Lowest level of a hexomino with attractive walls

A · · ·
B C D E
F · · ·

In the union of these 6 unit squares, a particle has the energy ∫|∇ψ|² + ∮αψ², so that ∂ψ/∂n + αψ = 0 on the boundary. Here α = −1 on every wall. Bound the lowest eigenvalue λ, in the continuum. Where is the coarse lower bound's slack?

Bounds are rounded outwards (lower ones down, upper ones up). Gaps come from the printed bounds.

A constant ψ gives λ ≤ (−1×14)/6 = −7/3. Along a straight run of squares, the energy per unit probability is at least the lowest level of an interval with the same length and end coefficients.

direction | runs | length | α at the ends | level ≥
along x | A, F | 1 | −1, −1 | −2.3821
along x | BCDE | 4 | −1, −1 | −1.0665
along y | ABF | 3 | −1, −1 | −1.1691
along y | C, D, E | 1 | −1, −1 | −2.3821

No square's two runs are cheaper than A's, so slicing gives λ ≥ −3.5512.

From above, try a piecewise bilinear ψ with these corner values:

 7  7  ·  ·  ·
 3  2  3  7 19
 3  2  3  7 19
 7  7  ·  ·  ·

Summed over A to F, ∫|∇ψ|² = (124 + 6 + 6 + 96 + 864 + 124)/6 = 610/3 and ∫ψ² = (874 + 228 + 228 + 948 + 6516 + 874)/36 = 2417/9. The integral of ψ² is 2978/3 where α = −1. So λ ≤ −7104/2417 ≤ −2.939.

Hersch's method gives each shared edge its own number p, and adds p∫ψ² over that edge to the energy on one side and −p∫ψ² on the other, which changes nothing in total. Each square then separates into intervals with these Robin coefficients at their ends (α at walls), and λ is at least the lowest square's level. The table gives each interval's two coefficients and its ground state, with rounded constants and coordinates measured within the square, and adds up the exact levels, each rounded down.

square | x ends: ground state | y ends: ground state | level ≥
A | (−1, −1): cosh(1.54x − 0.77) | (0.93, −1): cosh(1.01y + 1.6) | −2.3821 − 1.0224 = −3.4045
B | (−1, 0.42): cosh(1.10(1−x) + 0.40) | (−0.93, −0.93): cosh(1.48y − 0.74) | −1.2185 − 2.1873 = −3.4058
C | (−0.42, −0.52): cosh(1.01x − 0.44) | (−1, −1): cosh(1.54y − 0.77) | −1.0220 − 2.3821 = −3.4041
D | (0.52, −0.93): cosh(1.01x + 0.57) | (−1, −1): cosh(1.54y − 0.77) | −1.0250 − 2.3821 = −3.4071
E | (0.93, −1): cosh(1.01x + 1.6) | (−1, −1): cosh(1.54y − 0.77) | −1.0224 − 2.3821 = −3.4045
F | (−1, −1): cosh(1.54x − 0.77) | (−1, 0.93): cosh(1.01(1−y) + 1.6) | −2.3821 − 1.0224 = −3.4045

Hence λ ≥ −3.4071, set by D. Subdividing tightens this. Each row below uses the optimal p on its grid for the lower bound, and Rayleigh–Ritz with piecewise biquadratic functions for the upper one. Graded parts grow as 1:3:5:… from both ends.

parts per side | numbers p | functions | lower | upper | gap/(−upper) | time
1 | 5 | 39 | −3.4047 | −3.3938 | 0.32% | 5 ms
2 equal | 34 | 125 | −3.3982 | −3.3955 | 0.080% | 9 ms
4 graded | 164 | 441 | −3.39667 | −3.39602 | 0.019% | 20 ms
8 graded | 712 | 1649 | −3.39627 | −3.39610 | 0.0050% | 40 ms
16 graded | 2960 | 6369 | −3.396157 | −3.396118 | 0.0011% | 0.2 s

With undivided squares, the best p makes all 6 levels equal, and their Lagrange multipliers act as probabilities. On the best trial state the 6 inequalities have a total slack of −3.396118 − (−3.4047) ≈ 0.0086. The shares, uncertified, are:

square | multiplier | trial probability | slack
E | 40.2% | 62.9% | 0.5%
A, F (each) | 22.9% | 11.3% | 13.0%
D | 6.3% | 9.3% | 5.3%
B | 5.5% | 2.7% | 53.1%
C | 2.2% | 2.4% | 15.1%
sum as rounded | 100.0% | 99.9% | 100.0%